Bounds on BLiH⁷⁺ (line with spacings R and 2R, R = 0.8 bohr) carried over from other molecules

Two electrons move in the continuum around fixed nuclei: B, H and Li lie on a line in that order, with spacings R and 2R, where R = 0.8. In atomic units Ĥ = h₁ + h₂ + 1/r₁₂, with h = −∇²/2 − 5/r_B − 1/r_H − 3/r_Li. Energies omit the nuclear repulsion, 5/0.8 + 3/1.6 + 15/2.4 = 14.375. The point group is C∞v, of whose rotations about the z axis only multiples of 45° are used to sort the states. How well do certified results for other charges and sizes bound the energy E of its lowest singlet and triplet, with no new integral?

Bounds are rounded outwards (lower ones down, upper ones up), with L/κ and its weighted sum rounded down and the cost of missing charge up. Percentages come from the printed numbers.

Let another molecule have the certified lower bound L, and fit on some of these centres when enlarged κ times. Scaling gives κT − ΣZ/r + 1/r₁₂ ≥ L/κ with its charges Z, where T is the kinetic energy. From a library of solved molecules of comparable charge and size, a linear program picks some, with weights w that use no more repulsion than Ĥ has (Σw ≤ 1), and leave a share t = 1 − Σwκ ≥ 0 of T. If charges totalling z are missing once w is rounded down, they and tT are bounded like a hydrogenic atom, which costs z²/t for singlets and 5z²/(8t) for triplets. Then E is at least Σ wL/κ less that cost. Each row names a molecule, its charges and the centres that it is put on, and κ is the first two centres' distance here over that in the molecule (rounded up if irrational).

singlets of diatomics | L | κ | Z at B | Z at H | Z at Li | L/κ | w
LiHe³⁺ (3, 2) on B, H | −10.109 | 0.8/1.5 = 8/15 | 3 | 2 | 0 | −18.955 | 0.156
BeLi⁵⁺ (4, 3) on B, H | −18.705 | 0.8/1.25 = 0.64 | 4 | 3 | 0 | −29.227 | 0.229
BLi⁶⁺ (5, 3) on B, Li | −24.434 | 2.4/2.5 = 0.96 | 5 | 0 | 3 | −25.453 | 0.307
N₂¹²⁺ (7, 7) on B, Li | −57.682 | 2.4/1.5 = 1.6 | 7 | 0 | 7 | −36.052 | 0.296
weighted sum |  | 0.99808 | 4.991 | 0.999 | 2.993 | −28.1355 | 0.988

With z = 0.009 + 0.001 + 0.007 and t = 0.00192, E ≥ −28.1355 − 0.1506 = −28.2861.

singlets of up to three centres | L | κ | Z at B | Z at H | Z at Li | L/κ | w
BeLiH⁶⁺ (4, 1, 3) on B, H, Li | −17.704 | 0.8/1 = 0.8 | 4 | 1 | 3 | −22.130 | 1
weighted sum |  | 0.8 | 4 | 1 | 3 | −22.1300 | 1

With z = 1 and t = 0.2, E ≥ −22.1300 − 5.0000 = −27.1300. From above, the library's best singlet trial function for this shape, that of BeHeH⁵⁺ (4, 1, 2) on B, H, Li, with κ = 0.8, has T ≤ 13.586, 1/r₁₂ ≤ 2.179 and Σ1/r ≥ 7.340 at B, 2.077 at H and 0.675 at Li, so E ≤ 13.586/0.8² + (2.179 − 5·7.340 − 2.077 − 3·0.675)/0.8 ≤ −27.050.

triplets of diatomics | L | κ | Z at B | Z at H | Z at Li | L/κ | w
Li₂⁴⁺ (3, 3) on B, H | −12.860 | 0.8/1.25 = 0.64 | 3 | 3 | 0 | −20.094 | 0.069
BeLi⁵⁺ (4, 3) on B, H | −17.246 | 0.8/1.25 = 0.64 | 4 | 3 | 0 | −26.947 | 0.263
BLi⁶⁺ (5, 3) on B, Li | −19.815 | 2.4/2.5 = 0.96 | 5 | 0 | 3 | −20.641 | 0.368
N₂¹²⁺ (7, 7) on B, Li | −57.681 | 2.4/1.5 = 1.6 | 7 | 0 | 7 | −36.051 | 0.27
weighted sum |  | 0.99776 | 4.989 | 0.996 | 2.994 | −25.8033 | 0.97

With z = 0.011 + 0.004 + 0.006 and t = 0.00224, E ≥ −25.8033 − 0.1231 = −25.9264.

triplets of up to three centres | L | κ | Z at B | Z at H | Z at Li | L/κ | w
BeLiH⁶⁺ (4, 1, 3) on B, H, Li | −16.026 | 0.8/1 = 0.8 | 4 | 1 | 3 | −20.033 | 9/23
BeLiHe⁷⁺ (4, 2, 3) on B, H, Li | −18.985 | 0.8/0.8 = 1 | 4 | 2 | 3 | −18.985 | 3/23
BHeH⁶⁺ (5, 1, 2) on B, H, Li | −18.690 | 0.8/1 = 0.8 | 5 | 1 | 2 | −23.363 | 8/23
NeB¹³⁺ (10, 5) on B, Li | −76.907 | 2.4/1 = 2.4 | 10 | 0 | 5 | −32.045 | 2/23
N₂¹²⁺ (7, 7) on B, Li | −57.681 | 2.4/1.5 = 1.6 | 7 | 0 | 7 | −36.051 | 1/23
weighted sum |  | 1 | 5 | 1 | 3 | −22.7956 | 1

No charge is missing, so E ≥ −22.7956. From above, the library's best triplet trial function for this shape, that of LiHeH⁴⁺ (3, 1, 2) on B, H, Li, with κ = 0.64, has T ≤ 6.387, 1/r₁₂ ≤ 0.285 and Σ1/r ≥ 3.264 at B, 1.272 at H and 2.204 at Li, so E ≤ 6.387/0.64² + (0.285 − 5·3.264 − 1.272 − 3·2.204)/0.64 ≤ −21.780.

Solving this system directly shows the losses. In brackets is each bound's distance from the direct upper bound, relative to the ionization energy (the ion's ground energy, from a separate trial function, less this level's upper bound: −15.016 + 27.071 = 12.055 for ¹Σ⁺, −15.016 + 21.857 = 6.841 for ³Σ⁺):

spin | direct enclosure | direct, without electron repulsion | carried lower bounds | carried upper bound
singlet | [−27.0720039, −27.0719745] | −30.050 (25%) | −28.2861 (10%), −27.1300 (0.48%) | −27.050 (0.18%)
triplet | [−21.857561, −21.857415] | −22.334 (7.0%) | −25.9264 (59%), −22.7956 (14%) | −21.780 (1.1%)

The carried bounds alone put the triplet at least 4.2544 above the singlet.